Borromean windows of AAABB and its parts, in two-Yukawa wells

Particles move in the three-dimensional continuum at zero total momentum, with H = Σkᵢpᵢ² + gΣxᵢⱼ v(rᵢⱼ), p = −i∇ and v(r) = exp(−2r)/r − exp(−r)/r. Here k = ħ²/2m is 1 for A and 1/5 for B, and x is 0 for AA, 1 for AB and 0 for BB. Like particles are bosons. For AAB, ABB, AAAB, AABB and AAABB, numbered as written, bound the critical g above which H has negative spectrum. Which can be bound while none of their parts is?

Bounds are rounded outwards (lower ones down, upper ones up), which can only narrow a proved window. The table's ratios come from the printed bounds, and are also rounded outwards.

Counting nodes at zero energy shows that p² + gv first binds at g₀ ∈ [2.9232, 2.9233]. So a pair binds at g₀(kᵢ + kⱼ)/x, which is in [3.507, 3.508] for AB.
If the kinetic energy T is at least Σaᵢⱼpᵢⱼ², with each pᵢⱼ conjugate to rᵢⱼ, then H ≥ 0 for g ≤ g₀ min(a/x). The naive shares (kᵢ + kⱼ)/(number of bodies − 1) drop each pair's overall motion, and Hall and Post's (kᵢ + kⱼ)(mᵢ + mⱼ)/Σm do not. Better still, take a simplex with squared edges Dᵢⱼ, put (Dⱼₗ − Dᵢₗ)/2Dᵢⱼ of each spectator's pₗ into pᵢⱼ, match T whenever pᵢ = −pⱼ and the rest vanish, and tune D until a is nearly proportional to x. Shares and their equations are exact rationals, used unrounded, and decimals of a/x are rounded down. In the other direction, a trial state has negative energy above g = ⟨T⟩/⟨−Σxv⟩.

AAB. For AB, the naive a/x = 3/5 gives 1.753, and Hall and Post's 36/35 gives 3.006. Edges D₁₂ = 64 and D₁₃ = 35 give p₁₂ = (p₁ − p₂)/2 and p₁₃ = (p₁ − p₃)/2 − (29/70)p₂. Matching needs
a₁₂ + (2048/1225) a₁₃ = 2
(1/4) a₁₂ + (1234/1225) a₁₃ = 6/5
so T = (26/1805) p₁₂² + (1715/1444) (p₁₃² + p₂₃²). Now a/x ≥ 1.187, and nothing binds up to 3.469. A Gaussian with ⟨r²⟩ ≈ (15.1, 8.26) has ⟨T⟩ ≤ 0.6495 and ⟨Σxv⟩ ≤ −0.1223, so its energy is negative from g = 5.311.

ABB. For AB, the naive a/x = 3/5 gives 1.753, and Hall and Post's 0.6545 gives 1.913. Edges D₁₂ = 26 and D₂₃ = 24 give p₁₂ = (p₁ − p₂)/2 − (1/26)p₃ and p₂₃ = (p₂ − p₃)/2. Matching needs
1.2899 a₁₂ + (1/4) a₂₃ ≈ 1.2
0.4260 a₁₂ + a₂₃ ≈ 0.4
so T = 0.9295 (p₁₂² + p₁₃²) + 0.004 p₂₃². Now a/x ≥ 0.9295, and nothing binds up to 2.717. A Gaussian with ⟨r²⟩ ≈ (8.26, 7.65) has ⟨T⟩ ≤ 0.5078 and ⟨Σxv⟩ ≤ −0.1223, so its energy is negative from g = 4.153.

AAAB. For AB, the naive a/x = 2/5 gives 1.169, and Hall and Post's 9/10 gives 2.630. Edges D₁₂ = 79 and D₁₄ = 43 give p₁₂ = (p₁ − p₂)/2 and p₁₄ = (p₁ − p₄)/2 − (18/43)(p₂ + p₃). Matching needs
(3/2) a₁₂ + 1.6877 a₁₄ ≈ 2
(1/2) a₁₂ + 1.0133 a₁₄ ≈ 1.2
so T ≈ 0.00192 (p₁₂² + p₁₃² + p₂₃²) + 1.183 (p₁₄² + p₂₄² + p₃₄²). Now a/x ≥ 1.183, and nothing binds up to 3.458. A Gaussian with ⟨r²⟩ ≈ (15.2, 8.26) has ⟨T⟩ ≤ 0.9684 and ⟨Σxv⟩ ≤ −0.1835, so its energy is negative from g = 5.278.

AABB. For AB, the naive a/x = 2/5 gives 1.169, and Hall and Post's 3/5 gives 1.753. Edges D₁₂ = 121, D₁₃ = 77 and D₃₄ = 54 give p₁₂ = (p₁ − p₂)/2, p₁₃ = (p₁ − p₃)/2 − (2/7)p₂ − (23/154)p₄ and p₃₄ = (p₃ − p₄)/2. Matching needs
a₁₂ + (121/49) a₁₃ = 2
(1/4) a₁₂ + 1.4862 a₁₃ + (1/4) a₃₄ ≈ 1.2
0.4918 a₁₃ + a₃₄ ≈ 0.4
so T ≈ 0.01355 p₁₂² + 0.8044 (p₁₃² + p₁₄² + p₂₃² + p₂₄²) + 0.004364 p₃₄². Now a/x ≥ 0.8044, and nothing binds up to 2.351. A Gaussian with ⟨r²⟩ ≈ (13.0, 8.26, 5.81) has ⟨T⟩ ≤ 0.8810 and ⟨Σxv⟩ ≤ −0.2447, so its energy is negative from g = 3.601.

AAABB. For AB, the naive a/x = 3/10 gives 0.876, and Hall and Post's 0.5538 gives 1.618. Edges D₁₂ = 96, D₁₄ = 59 and D₄₅ = 35 give p₁₂ = (p₁ − p₂)/2, p₁₄ = (p₁ − p₄)/2 − (37/118)(p₂ + p₃) − (12/59)p₅ and p₄₅ = (p₄ − p₅)/2. Matching needs
(3/2) a₁₂ + 2.6475 a₁₄ ≈ 2
(1/2) a₁₂ + 1.5886 a₁₄ + (1/4) a₄₅ ≈ 1.2
0.5279 a₁₄ + a₄₅ ≈ 0.4
so T ≈ 0.001051 (p₁₂² + p₁₃² + p₂₃²) + 0.7548 (p₁₄² + p₁₅² + p₂₄² + p₂₅² + p₃₄² + p₃₅²) + 0.001551 p₄₅². Now a/x ≥ 0.7548, and nothing binds up to 2.206. A Gaussian with ⟨r²⟩ ≈ (13.4, 8.26, 4.91) has ⟨T⟩ ≤ 1.236 and ⟨Σxv⟩ ≤ −0.3671, so its energy is negative from g = 3.367.

Sums of correlated Gaussians (their number and time in brackets) give upper bounds. A cluster also has negative spectrum once any part of it does, which gives the better upper bound 3.508 for AAB (from AB) and 3.508 for AAAB (from AB). The last column is the critical g relative to the g at which one of the cluster's pairs first binds, so it is at most 1.
cluster | critical g ≥ | ≤, small basis | ≤, large basis | ratio
AAB | 3.469 | 3.524 (8, 0.1 s) | 3.511 (32, 3.0 s) | [0.988, 1.000]
ABB | 2.717 | 3.188 (8, 0.2 s) | 3.173 (32, 2.3 s) | [0.774, 0.905]
AAAB | 3.458 | 3.537 (6, 0.5 s) | 3.513 (28, 6.7 s) | [0.985, 1.000]
AABB | 2.351 | 2.886 (10, 0.8 s) | 2.875 (48, 20 s) | [0.670, 0.820]
AAABB | 2.206 | 2.737 (6, 1.3 s) | 2.716 (28, 34 s) | [0.628, 0.775]
For AAB no window below the pair's 3.507 is proved. ABB is bound with no bound part for 3.173 < g ≤ 3.507. For AAAB no window below the pair's 3.507 is proved. AABB has negative spectrum before any pair does, but ABB is only excluded up to 2.717, so which of them binds first is undecided. AAABB has negative spectrum before any pair does, but AABB is only excluded up to 2.351, so which of them binds first is undecided.